Weighted clusters for the transverse-field Ising antiferromagnet on the line graph of the NbO net, J = (1, 1), h = 0.8

Spins 1/2 with Pauli matrices X, Y, Z sit on the infinite line graph of the NbO net (a site on each of its bonds, with two sites joined if those bonds meet). Its 3D cell has six sites (A1 to A6), and A4(−1,−1,−1) is A4 shifted by (−1,−1,−1) cells. Each cell's 18 bonds form two symmetry classes:
class 1, J₁ = 1: A1–A2, A1–A3, A1–A4, A1–A5, A2–A4(−1,−1,−1), A2–A5(0,−1,0), A2–A6(−1,−1,0), A3–A4(−1,0,0), A3–A5(0,0,1), A3–A6(−1,−1,0), A4–A6, A5–A6 (making a connected net)
class 2, J₂ = 1: A1–A6, A1–A6(−1,−1,0), A2–A3, A2–A3(0,−1,−1), A4–A5, A4–A5(1,0,1) (making chains)
H = Σ J ZᵢZⱼ − h Σ Xᵢ counts each bond once, with h = 0.8. Bound the ground-state energy per site, e.

Bounds are rounded outwards (lower ones down, upper ones up). Unless stated otherwise, gaps and percentages come from the printed numbers.

Let z₁, z₂ be the means of ⟨ZZ⟩ over each class and x that of ⟨X⟩ over the sites. Then e = 2z₁ + z₂ − 0.8 x. A site's X term anticommutes with its half of its bonds, of norm 3. Their squares add, so e ≥ −√(0.8² + 3²) ≥ −3.1049.

Any state bounds e from above. These repeat a unit along the given cell vectors, perhaps with commuting or disjoint gates on top, so that interval arithmetic can evaluate them on the infinite lattice.
optimized unit | repeated by | e ≤
six unentangled spins | (1,0,0) (0,1,0) (0,0,1) | −1.16 + 10⁻⁶
six spins with 18 commuting gates exp(−iθSᶻSᶻ), one a bond, in local axes | (1,0,0) (0,1,0) (0,0,1) | −1.1779
one 16-site and one 2-site cluster | (1,1,2) (1,0,0) (0,1,−1) | −1.1751
one 14-site and one 4-site cluster joined by four 4-site gates | (1,1,−1) (1,0,1) (0,1,1) | −1.2018

For Anderson's cluster bound, spread one cell's total couplings, 12 for z₁, 6 for z₂ and −4.8 for x, over the matching terms in a cluster, to make an operator W. Averaged over its symmetry copies, ⟨W⟩ = 6e in the ground state, so e ≥ λ/6 for its lowest eigenvalue λ. The weights can be tuned, and other terms added with weights that cancel over equivalent places, since neither changes that average. These are six of 49 clusters tried with tuned weights, each the best trade-off of bound and simplicity in its size range, except III, picked as a weaker contrast:
I, A1 with four of its six neighbours: A1, A4, A5, A6, A2
II, A1 with its six neighbours: A1, A6, A6(−1,−1,0), A2, A3, A4, A5
III, a tetrahedron with four of its twelve neighbours: A1, A4, A5, A6, A1(1,1,0), A4(−1,0,−1), A5(1,0,1), A6(−1,−1,0)
IV, a triangle with four of its ten neighbours and two further sites: A1, A5, A6, A4, A4(−1,0,−1), A2(0,1,0), A3(0,0,−1), A3(1,0,0), A2(1,1,1)
V, a class-2 bond with its eight neighbours: A1, A6, A4, A5, A1(1,1,0), A6(−1,−1,0), A2, A3, A2(1,1,0), A3(1,1,0)
VI, A1 with its six neighbours and six further sites: A1, A6, A6(−1,−1,0), A1(1,1,0), A1(−1,−1,0), A2, A3, A4, A5, A2(1,1,0), A3(1,1,0), A4(−1,−1,0), A5(−1,−1,0)

The table has certified lower bounds on e, with the number of free weights in brackets. The gap is from a row's best bound to the best trial state's energy, relative to that energy's magnitude, 1.2018.
cluster | sites | bonds by class | equal weights | tuned weights | added pair terms | added three-site terms | gap | seconds
I | 5 | 5+2 | −1.5933 | −1.3572 (6) | −1.3156 (12) | −1.3135 (26) | 9.3% | 0.2
II | 7 | 8+4 | −1.3426 | −1.3074 (4) | −1.2736 (8) | −1.2733 (20) | 5.9% | 0.5
III | 8 | 4+6 | −2.4649 | −1.3576 (2) | −1.3147 (4) | −1.3122 (6) | 9.2% | 0.6
IV | 9 | 10+5 | −1.3801 | −1.3021 (13) | −1.2731 (38) | −1.2719 (168)* | 5.8% | 43
V | 10 | 12+6 | −1.3351 | −1.2862 (8) | −1.2681 (21) | −1.2667 (78) | 5.4% | 14
VI | 13 | 16+8 | −1.3311 | −1.2806 (10) | −1.2663 (37) | not run | 5.4% | 52
A * marks a search that stopped early. On VI, tuned weights close 39% of the gap from −1.3311 and added pair terms 11%. The 7 sites of II beat the 8 of III by 0.0389.

Number the sites of V from 1 to 10. Each row's terms share its weight evenly.
for | terms | equal weight | mean in a ground state of that W | tuned weight
z₁ | 1–3, 1–4, 2–3, 2–4 | 4 | −0.248 | 7.45
z₁ | 1–7, 1–8, 2–9, 2–10 | 4 | −0.265 | 3.21
z₁ | 5–9, 5–10, 6–7, 6–8 | 4 | −0.239 | 1.34
z₂ | 1–2 | 1 | −0.303 | 2.25
z₂ | 1–6, 2–5 | 2 | −0.265 | 1.62
z₂ | 3–4 | 1 | −0.254 | 1.47
z₂ | 7–8, 9–10 | 2 | −0.239 | 0.66
x | 1, 2 | −0.96 | 0.565 | −3.84
x | 3, 4 | −0.96 | 0.741 | −0.89
x | 5, 6 | −0.96 | 0.758 | −0.03
x | 7, 8, 9, 10 | −1.92 | 0.758 | −0.04
Equal weights let x be 0.565 on site 1 but 0.758 on the equivalent site 7. Tuning gives these two terms the weights −1.9 and −0.010, and both means become 0.682 in a mixture of the tuned W's lowest states. With these rounded weights, interval Cholesky factorization proves W ≥ −7.7169, so e ≥ −1.2862.

That optimum still tells apart operators that the lattice makes equivalent. Added terms equalize the sets (a), (b) and (c) in turn, each the best of up to four tried, using six of the 13 further free weights.
set | added terms | mean just before its turn | weight
(a) | Y₁Y₂ | 0.215 | −0.21
(a) | Y₁Y₆, Y₂Y₅ | 0.212 | −0.16
(a) | Y₃Y₄ | 0.497 | 0.18
(a) | Y₇Y₈, Y₉Y₁₀ | 0.495 | 0.19
(b) | Y₁Y₃, Y₁Y₄, Y₂Y₃, Y₂Y₄ | 0.252 | 0.09
(b) | Y₁Y₇, Y₁Y₈, Y₂Y₉, Y₂Y₁₀ | 0.244 | −0.46
(b) | Y₅Y₉, Y₅Y₁₀, Y₆Y₇, Y₆Y₈ | 0.410 | 0.37
(c) | Y₁Y₉, Y₁Y₁₀, Y₂Y₇, Y₂Y₈ | −0.018 | 0.13
(c) | Y₃Y₆, Y₄Y₆, Y₃Y₅, Y₄Y₅ | −0.080 | −0.13
The eleven earlier weights are now 6.1, 3.46, 2.44, 1.78, 1.72, 1.27, 1.23, −3.23, −0.59, −0.36, −0.62. With this rounding, W ≥ −7.6140, so e ≥ −1.2690, a gain of 0.0172. With unrounded weights, the three steps bring 73%, 24% and 3% of the gain. The table's −1.2681 comes from a separate certificate, with all 21 free weights tuned to seven decimals.

The best lower bound is the table's entry for VI with added pair terms, whose certificate isn't printed. So −1.2663 ≤ e ≤ −1.2018, which is 0.0418 to 0.1063 below the unentangled state's −1.16.
uncertified mean | optimum of cluster VI | best trial state | difference × coefficient in e
z₁ | −0.2771 | −0.2021 | 0.1500
z₂ | −0.1633 | −0.1810 | −0.0177
x | 0.6860 | 0.7708 | −0.0678
The last column adds up to 0.0645, which is cluster VI's gap.

Retuning cluster V, without added terms, at other values of h gives these bounds, beside its uncertified means:
h | e ≥ | z₁ | z₂ | x
0.2 | −1.0150 | −0.23 | −0.51 | 0.16
0.4 | −1.0678 | −0.26 | −0.41 | 0.37
0.6 | −1.1614 | −0.26 | −0.31 | 0.56
1 | −1.4309 | −0.23 | −0.22 | 0.76
1.2 | −1.5883 | −0.21 | −0.20 | 0.81
1.6 | −1.9256 | −0.18 | −0.17 | 0.87
Used as a trial state at another h, the original ground state has energy e + (−x)(h − 0.8), which can't be below that row's bound. Since e ≤ −1.2018, h = 1.6 gives x ≤ (−1.9256 + 1.2018)/(−0.8) ≤ 0.905 and h = 0.4 gives x ≥ (−1.0678 + 1.2018)/0.4 ≥ 0.335.